Ground-state positivity for a compass model on a graph of five sites and five bonds

Each site has a spin ½ with Pauli matrices X, Y, Z, and a string is a product of these. Without a trial state, bound ⟨O⟩ from below in every ground state, for
  (a) H = X₁X₂ + Z₂Z₃ + Y₂Y₄ + X₂X₅ + 2Z₄Z₅
    O = −Z₂Z₃
  (b) H = Z₁Z₂ − 3X₂X₃ − 2Y₂Y₄ − 2X₂X₅ − 2Z₄Z₅
    O = Y₂Y₄
  (c) H = 3X₁X₂ + 3Z₂Z₃ + 3Z₂Z₄ + 3Y₂Y₅ + X₄X₅
    O = −Z₂Z₄

Lower bounds are rounded down. Percentages come from the rounded numbers as printed.

(a) No operator A can lower a ground state's energy E₀, so ⟨A†[H, A]⟩ = ⟨A†(H − E₀)A⟩ ≥ 0. Write Re for the Hermitian part. Squares have nonnegative means in any state. Take
  A₁ = 5Y₃ + 2iZ₂X₃
    [H, A₁] = 4X₁Y₂X₃ − 10iZ₂X₃ − 4Y₃ − 4X₂X₃Y₄ + 4Y₂X₃X₅
    Re(A₁†[H, A₁]) = −40 − 8X₁X₂ − 58Z₂Z₃ − 8Y₂Y₄ − 8X₂X₅
  A₂ = 10 + 5Z₂Z₃ + 4X₁X₂ + 4Y₂Y₄ + 4X₂X₅
    A₂² = 173 + 100Z₂Z₃ + 80X₁X₂ + 80Y₂Y₄ + 80X₂X₅ + 32X₁X₅
Let W = 10Re(A₁†[H, A₁]) + A₂², and compare it with O term by term:
operator | coefficient in W | in 480·O
Z₂Z₃ | 10·(−58) + 100 = −480 | −480
X₁X₂ | 10·(−8) + 80 = 0 | 0
Y₂Y₄ | 10·(−8) + 80 = 0 | 0
X₂X₅ | 10·(−8) + 80 = 0 | 0
X₁X₅ | 32 | 0
1 | 10·(−40) + 173 = −227 | 0
So 480·O = W + 227 − 32X₁X₅. As ⟨W⟩ ≥ 0 and no string's mean exceeds 1 in size, ⟨O⟩ ≥ (227 − 32)/480 = 13/32 ≥ 0.4062.

Numerically (uncertified) the least mean is 0.624, of which the bound proves 65%.

(b) A commutator with H has mean 0 in any eigenstate. Take
  A₁ = 3Z₄ + iY₂X₄
    [H, A₁] = 2Z₁X₂X₄ + 6Z₂X₃X₄ − 12iY₂X₄ − 4Z₄ + 4Z₂X₄X₅ + 4Y₂Y₄Z₅
    Re(A₁†[H, A₁]) = −24 − 2Z₁Z₂ + 6X₂X₃ + 40Y₂Y₄ + 4X₂X₅ + 4Z₄Z₅
  A₂ = 6X₂ − iZ₂Y₄ − 4X₅ − 4X₂Z₄Z₅
    A₂†A₂ = 69 − 12Y₂Y₄ − 48X₂X₅ − 48Z₄Z₅
  i[H, Z₁X₂Y₄]/2 = −Y₂Y₄ − 2Z₁Z₂ − 2Z₁X₂X₄Z₅, whose mean is 0
  i[H, Z₂X₃Y₄]/2 = −3Y₂Y₄ + 2X₂X₃ − 2Y₂X₃Y₄X₅ − 2Z₂X₃X₄Z₅, whose mean is 0
  i[H, Z₂Y₄X₅]/2 = −3Y₂X₃Y₄X₅ + 2X₂X₅ − 2Y₂Y₄, whose mean is 0
  i[H, Y₂X₄Z₅]/2 = Z₁X₂X₄Z₅ + 3Z₂X₃X₄Z₅ − 2Z₄Z₅ + 2Y₂Y₄, whose mean is 0
Let W = 6Re(A₁†[H, A₁]) + A₂†A₂ − 6(i[H, Z₁X₂Y₄]/2) − 18(i[H, Z₂X₃Y₄]/2) + 12(i[H, Z₂Y₄X₅]/2) − 12(i[H, Y₂X₄Z₅]/2):
operator | in W | in 240·O
Y₂Y₄ | 6·40 − 12 − 6·(−1) − 18·(−3) + 12·(−2) − 12·2 = 240 | 240
Z₁Z₂ | 6·(−2) − 6·(−2) = 0 | 0
X₂X₃ | 6·6 − 18·2 = 0 | 0
X₂X₅ | 6·4 − 48 + 12·2 = 0 | 0
Z₄Z₅ | 6·4 − 48 − 12·(−2) = 0 | 0
Z₁X₂X₄Z₅ | −6·(−2) − 12 = 0 | 0
Y₂X₃Y₄X₅ | −18·(−2) + 12·(−3) = 0 | 0
Z₂X₃X₄Z₅ | −18·(−2) − 12·3 = 0 | 0
1 | 6·(−24) + 69 = −75 | 0
So 240·O = W + 75. As ⟨W⟩ ≥ 0, ⟨O⟩ ≥ 5/16 = 0.3125.

Numerically the least mean is 0.318, of which the bound proves 98%.

(c) Take
  A₁ = Y₂Z₄ − 2Y₂Z₃ + 4iX₂X₄X₅
    [H, A₁] = 6iX₁Z₂Z₄ − 12iX₁Z₂Z₃ + 6iX₂Z₃Z₄ + 6iX₂ − 24Y₂Z₃X₄X₅ − 2iY₂Y₄X₅
    Re(A₁†[H, A₁]) = −30X₁X₂ + 24X₁X₂Z₃Z₄ − 24X₁Y₂Y₄X₅ − 102Z₂Z₃ + 2Z₂Z₄ + 70X₄X₅
  A₂ = 7X₄ − 4iZ₂Y₄
    [H, A₂] = −24X₁Y₂Y₄ + 42iZ₂Y₄ − 24X₄ + 24X₂Y₄Y₅ + 8Z₂Z₄X₅
    Re(A₂†[H, A₂]) = −336 − 96X₁X₂ − 390Z₂Z₄ − 96Y₂Y₅ − 32X₄X₅
  A₃ = 7 + 7X₁X₂ + 2Z₂Z₃ + 6Y₂Y₅ − 4iX₁Y₂Z₄ + 3iX₂Z₄Y₅
    A₃†A₃ = 163 + 98X₁X₂ + 28Z₂Z₃ + 84Y₂Y₅ + 92Z₂Z₄ − 16X₁X₂Z₃Z₄ − 12Y₂Z₃Z₄Y₅
  i[H, X₁Y₂Z₄]/2 = −3Z₂Z₄ + 3X₁X₂Z₃Z₄ + 3X₁X₂ + X₁Y₂Y₄X₅, whose mean is 0
  i[H, X₂Z₄Y₅]/2 = −3Y₂Z₃Z₄Y₅ − 3Y₂Y₅ + 3Z₂Z₄, whose mean is 0
  i[H, Z₂Y₄X₅]/2 = 3X₁Y₂Y₄X₅ + 3X₄X₅ − Z₂Z₄, whose mean is 0
Let W = Re(A₁†[H, A₁]) + 3Re(A₂†[H, A₂]) + 3A₃†A₃ + 8(i[H, X₁Y₂Z₄]/2) − 12(i[H, X₂Z₄Y₅]/2) + 8(i[H, Z₂Y₄X₅]/2):
operator | in W | in 960·O
Z₂Z₄ | 2 + 3·(−390) + 3·92 + 8·(−3) − 12·3 + 8·(−1) = −960 | −960
X₁X₂ | −30 + 3·(−96) + 3·98 + 8·3 = 0 | 0
X₁X₂Z₃Z₄ | 24 + 3·(−16) + 8·3 = 0 | 0
X₁Y₂Y₄X₅ | −24 + 8 + 8·3 = 8 | 0
Z₂Z₃ | −102 + 3·28 = −18 | 0
X₄X₅ | 70 + 3·(−32) + 8·3 = −2 | 0
Y₂Y₅ | 3·(−96) + 3·84 − 12·(−3) = 0 | 0
Y₂Z₃Z₄Y₅ | 3·(−12) − 12·(−3) = 0 | 0
1 | 3·(−336) + 3·163 = −519 | 0
So 960·O = W + 519 − 8X₁Y₂Y₄X₅ + 18Z₂Z₃ + 2X₄X₅. Thus ⟨O⟩ ≥ (519 − 8 − 18 − 2)/960 = 491/960 ≥ 0.5114.

Numerically the least mean is 0.757, of which the bound proves 68%.